Is the CCSD density matrix that of any state? GaCl at 3.8 Å, (8e, 7o)

The bond is stretched from 2.22 to 3.8 Å. H is the Coulomb Hamiltonian of 8 electrons in the 7 natural orbitals of a ¹A₁ CASSCF/def2-SVP solution, with 20 inner orbitals (11 a₁, 1 a₂, 4 b₁, 4 b₂) kept full. This finite model is defined by its integrals in double precision, and its lower bounds say nothing about the continuum.

Orbitals (C2v labels; main atomic weights):
1 (b₁), 2 (b₂): Cl 3pπ
3 (a₁): σ; Cl 3p 48%, Ga 4s 44%
4 (a₁): σ*; Ga 4s 54%, Cl 3p 33%
5 (a₁): σ*; Ga 4p 74%, Cl 3p 18%
6 (b₁), 7 (b₂): Ga 4pπ

The determinant Φ with occupations |2222000⟩ lies at −2382.3074 hartree. E is H's lowest singlet eigenvalue, in millihartree (mEh) from there, and −E will be called the correlation energy. Which positivity conditions do the CCSD moments break, and does that take the CCSD energy below E?

Energy bounds are rounded outwards (lower ones down, upper ones up), and the Hartree–Fock, MP2, CCSD and CCSD(T) energies towards E. The bounds' gaps, and the percentages that follow, come from the printed numbers.

⟨H⟩ is linear in the one- and two-electron density matrices (the moments), so its minimum under conditions that every state obeys is a lower bound, here certified in interval arithmetic. The minimizing moments are called the optimum. With annihilators a, occupations n = a†a and their total N, ⟨B†B⟩ ≥ 0 for any linear combination B of monomials aa (D), a†a† (Q) or a†a (G). For aaa (T1) or a†aa (T2), the three-electron terms cancel in ⟨B†B + BB†⟩ ≥ 0. The moments are spin-invariant, and obey the sum rules ⟨X(N − 8)⟩ = ⟨XS_z⟩ = 0 for X = 1 or a†a.

Full CI (142 ¹A₁ functions) gives a state Ψ with the leading weights |2222000⟩ 0.921, |2202200⟩ 0.013, |2220200⟩ 0.012, |2211200⟩ 0.0097, |2220020⟩ 0.0082, |2220002⟩ 0.0082. Ψ proves E ≤ −46.367 and is numerically exact, so a lower bound's gap to that is its own slack. MP2, CCSD (iterated from the CISD amplitudes) and CCSD(T) are floating-point values for the same H, on the restricted Hartree–Fock solution that Φ relaxes to. Its HOMO–LUMO gap is 0.32 hartree. In mEh from Φ, it lies at −3.102, MP2 at −29.199, CCSD at −45.354 and CCSD(T) at −46.163.

The CCSD moments are symmetrized matrix elements between its left (Λ) and right states. They obey the sum rules and give its energy, but since the two states differ, squares need not be positive. Like the optima, they are uncertified. In this selection, n with no arrow counts both spins, and S is an orbital's spin.
rounded mean of | Ψ | CCSD | DQG+T1+T2 | DQG
n₁, n₂ | 1.997 | 1.999 | 1.997 | 1.993
n₃ | 1.934 | 1.937 | 1.934 | 1.925
n₄ | 1.910 | 1.915 | 1.910 | 1.902
n₅ | 0.079 | 0.073 | 0.079 | 0.084
n₆, n₇ | 0.041 | 0.039 | 0.042 | 0.052
a†₅↑a†₅↓a₃↓a₃↑ | −0.114 | −0.113 | −0.114 | −0.146
a†₅↑a†₅↓a₄↓a₄↑ | −0.105 | −0.106 | −0.105 | −0.101
a†₆↑a†₆↓a₄↓a₄↑ | −0.090 | −0.089 | −0.090 | −0.101
S₃·S₄ | −0.020 | −0.020 | −0.020 | −0.008

An eigenvalue is the least value of a condition's mean square over B with coefficients of norm 1. For the CCSD moments:
condition | eigenvalue | its operator B
D | −0.00021 | 0.58 a₆↓a₆↑ + 0.58 a₇↓a₇↑ − 0.55 a₅↓a₅↑ − 0.12 a₄↓a₃↑ + 0.12 a₄↑a₃↓ + …
Q | −0.00012 | 0.91 a†₃↑a†₃↓ − 0.25 a†₄↑a†₄↓ + 0.22 a†₃↑a†₄↓ − 0.22 a†₃↓a†₄↑ + 0.11 a†₅↑a†₅↓ + …
G | −0.00027 | 0.49 a†₁↑a₆↑ + 0.49 a†₁↓a₆↓ − 0.49 a†₂↑a₇↑ − 0.49 a†₂↓a₇↓ + 0.12 a†₃↑a₅↑ + …
T1 | −0.00021 | 0.62 a₆↓a₆↑a₁↑ − 0.55 a₅↓a₅↑a₁↑ + 0.42 a₇↓a₇↑a₁↑ − 0.19 a₇↓a₆↑a₂↑ + 0.18 a₇↑a₆↑a₂↓ + …
T2 | −0.00044 | 0.40 a†₄↓a₃↓a₃↑ − 0.26 n₅↑a₄↑ + 0.26 n₃↓a₄↑ − 0.24 n₅↓a₄↑ − 0.24 n₅↑a₃↑ + …

CCSD violates D, for example on orbitals 1 [Cl 3pπ], 3 [σ], 4, 5 [σ*] and 6 [Ga 4pπ]. Take B₁ = a₃↑a₁↑, B₂ = a₄↑a₁↑ and B₃ = a₆↑a₅↑.
rounded mean of | Ψ | CCSD
B₁†B₁ = n₁↑n₃↑ | 0.965737 | 0.967789
B₂†B₂ = n₁↑n₄↑ | 0.954094 | 0.957079
B₃†B₃ = n₅↑n₆↑ | 0.001631 | 0.000160
B₁†B₂ = n₁↑a†₃↑a₄↑ | 0.000422 | 0.001754
B₁†B₃ = a†₁↑a†₃↑a₆↑a₅↑ | −0.013796 | −0.007570
B₂†B₃ = a†₁↑a†₄↑a₆↑a₅↑ | −0.017899 | −0.010907
For B = B₁ + B₂ + 93B₃, the last column gives ⟨B†B⟩ = 0.967789 + 0.957079 + 8649×0.000160 + 2×0.001754 − 186×0.007570 − 186×0.010907 = −0.124506, against 10.131924 in Ψ.

CCSD violates Q, for example on orbitals 3 [σ] and 4 [σ*]. For B = a†₃↑a†₄↑, B†B = (1−n₃↑)(1−n₄↑) = 1 − n₃↑ − n₄↑ + n₃↑n₄↑ has the mean 0.00142 in Ψ, but −0.00004 in CCSD.

CCSD violates G, for example on orbitals 3 [σ] and 4, 5 [σ*]. Take B₁ = a†₅↑a₃↓, B₂ = a†₅↑a₄↓ and B₃ = a†₃↑a₅↓.
rounded mean of | Ψ | CCSD
B₁†B₁ = n₃↓(1−n₅↑) = n₃↓ − n₃↓n₅↑ | 0.94738 | 0.95041
B₂†B₂ = n₄↓(1−n₅↑) = n₄↓ − n₄↓n₅↑ | 0.93411 | 0.93804
B₃†B₃ = (1−n₃↑)n₅↓ = n₅↓ − n₃↑n₅↓ | 0.01997 | 0.01843
B₁†B₂ = (1 − n₅↑)a†₃↓a₄↓ | 0.01608 | 0.01767
B₁†B₃ = a†₃↓a₅↑a†₃↑a₅↓ = −a†₃↑a†₃↓a₅↓a₅↑ | 0.11432 | 0.11343
B₂†B₃ = a†₄↓a₅↑a†₃↑a₅↓ = −a†₃↑a†₄↓a₅↓a₅↑ | 0.06991 | 0.07030
For B = 3B₁ + 2B₂ − 26B₃, the last column gives ⟨B†B⟩ = 9×0.95041 + 4×0.93804 + 676×0.01843 + 12×0.01767 − 156×0.11343 − 104×0.07030 = −0.02971, against 0.85098 in Ψ.

CCSD violates T1, for example on orbitals 1 [Cl 3pπ], 3 [σ], 4, 5 [σ*] and 6 [Ga 4pπ]. Take B₁ = a₄↑a₃↑a₁↑, B₂ = a₅↑a₃↑a₁↑ and B₃ = a₆↑a₄↑a₃↑ (braces are anticommutators).
rounded mean of | Ψ | CCSD
{B₁†, B₁} = n₁↑n₃↑n₄↑ + (1−n₁↑)(1−n₃↑)(1−n₄↑) = 1 − n₁↑ − n₃↑ − n₄↑ + n₁↑n₃↑ + n₁↑n₄↑ + n₃↑n₄↑ | 0.92295 | 0.92535
{B₂†, B₂} = n₁↑n₃↑n₅↑ + (1−n₁↑)(1−n₃↑)(1−n₅↑) | 0.01822 | 0.01740
{B₃†, B₃} = n₃↑n₄↑n₆↑ + (1−n₃↑)(1−n₄↑)(1−n₆↑) | 0.00142 | 0.00027
{B₁†, B₂} = [n₁↑n₃↑ − (1−n₁↑)(1−n₃↑)]a†₄↑a₅↑ = −(1 − n₁↑ − n₃↑)a†₄↑a₅↑ | 0.00059 | 0.00364
{B₁†, B₃} = [n₃↑n₄↑ − (1−n₃↑)(1−n₄↑)]a†₁↑a₆↑ = −(1 − n₃↑ − n₄↑)a†₁↑a₆↑ | −0.00350 | 0.00885
{B₂†, B₃} = −[n₃↑ + (1−n₃↑)]a†₁↑a†₅↑a₆↑a₄↑ = −a†₁↑a†₅↑a₆↑a₄↑ | −0.00365 | −0.00212
For B = B₁ − 8B₂ − 64B₃, the last column gives ⟨B†B + BB†⟩ = 0.92535 + 64×0.01740 + 4096×0.00027 − 16×0.00364 − 128×0.00885 − 1024×0.00212 = −0.21705, against 4.60631 in Ψ.

CCSD violates T2, for example on orbitals 1 [Cl 3pπ], 3 [σ], 4, 5 [σ*] and 6 [Ga 4pπ]. Take B₁ = a†₆↓a₄↑a₃↑, B₂ = a†₆↓a₅↑a₃↑, B₃ = a†₃↓a₄↑a₁↑ and B₄ = a†₁↓a₄↑a₃↑, with {B₂†, B₃} = 0.
rounded mean of | Ψ | CCSD
{B₁†, B₁} = n₃↑n₄↑(1−n₆↓) + (1−n₃↑)(1−n₄↑)n₆↓ = n₆↓ + n₃↑n₄↑ − n₃↑n₆↓ − n₄↑n₆↓ | 0.923807 | 0.925445
{B₂†, B₂} = n₃↑n₅↑(1−n₆↓) + (1−n₃↑)(1−n₅↑)n₆↓ | 0.024211 | 0.023910
{B₃†, B₃} = n₁↑(1−n₃↓)n₄↑ + (1−n₁↑)n₃↓(1−n₄↑) | 0.018251 | 0.018240
{B₄†, B₄} = (1−n₁↓)n₃↑n₄↑ + n₁↓(1−n₃↑)(1−n₄↑) | 0.002061 | 0.000226
{B₁†, B₂} = [n₃↑(1−n₆↓) − (1−n₃↑)n₆↓]a†₄↑a₅↑ = (n₃↑ − n₆↓)a†₄↑a₅↑ | 0.000668 | 0.003854
{B₁†, B₃} = −[n₄↑ + (1−n₄↑)]a†₃↑a†₃↓a₆↓a₁↑ = −a†₃↑a†₃↓a₆↓a₁↑ | −0.000259 | −0.000399
{B₁†, B₄} = −[n₃↑n₄↑ − (1−n₃↑)(1−n₄↑)]a†₁↓a₆↓ = (1 − n₃↑ − n₄↑)a†₁↓a₆↓ | 0.003509 | −0.008842
{B₂†, B₄} = [n₃↑ + (1−n₃↑)]a†₁↓a†₅↑a₆↓a₄↑ = a†₁↓a†₅↑a₆↓a₄↑ | 0.003356 | 0.001800
{B₃†, B₄} = −[n₄↑ + (1−n₄↑)]a†₁↑a†₁↓a₃↓a₃↑ = −a†₁↑a†₁↓a₃↓a₃↑ | −0.000907 | −0.000859
For B = B₁ − 6B₂ + 3B₃ + 72B₄, the last column gives ⟨B†B + BB†⟩ = 0.925445 + 36×0.023910 + 9×0.018240 + 5184×0.000226 − 12×0.003854 − 6×0.000399 − 144×0.008842 − 864×0.001800 − 432×0.000859 = −0.126229, against 9.848204 in Ψ.

The lower bounds L are:
conditions | L | gap over −E | seconds
DQ | −153.528 | 231% | 0.05
DQG | −49.222 | 6.2% | 0.1
DQG+T1 | −47.957 | 3.4% | 0.2
DQG+T1+T2 | −46.377 | 0.022% | 0.8
Each comes with an identity ⟨H⟩ − L = a sum of squares, which holds for any moments that obey the sum rules. Split by condition, the certificates found give, in mEh:
certificate | moments | D | Q | G | T1 | T2 | rounding | ⟨H⟩ − L
DQ | Ψ | 21.772 | 85.388 | – | – | – | 0.001 | 107.161
DQ | CCSD | 21.055 | 87.119 | – | – | – | 0.000 | 108.174
DQG | Ψ | 0.065 | 1.551 | 1.238 | – | – | 0.001 | 2.855
DQG | CCSD | 0.089 | 2.302 | 1.477 | – | – | 0.000 | 3.868
DQG+T1 | Ψ | 0.012 | 0.410 | 0.569 | 0.597 | – | 0.002 | 1.590
DQG+T1 | CCSD | 0.019 | 1.137 | 0.764 | 0.684 | – | −0.001 | 2.603
DQG+T1+T2 | Ψ | 0.000 | 0.001 | 0.000 | 0.001 | 0.007 | 0.001 | 0.010
DQG+T1+T2 | CCSD | 0.000 | 0.325 | 0.019 | 0.020 | 0.660 | −0.001 | 1.023

CCSD is at least 1.013 mEh above E (about 2.2% of −E), although no state has its moments. CCSD(T) is at least 0.204 mEh above E (about 0.44% of −E). MP2 is at least 17.168 mEh above E (about 37% of −E).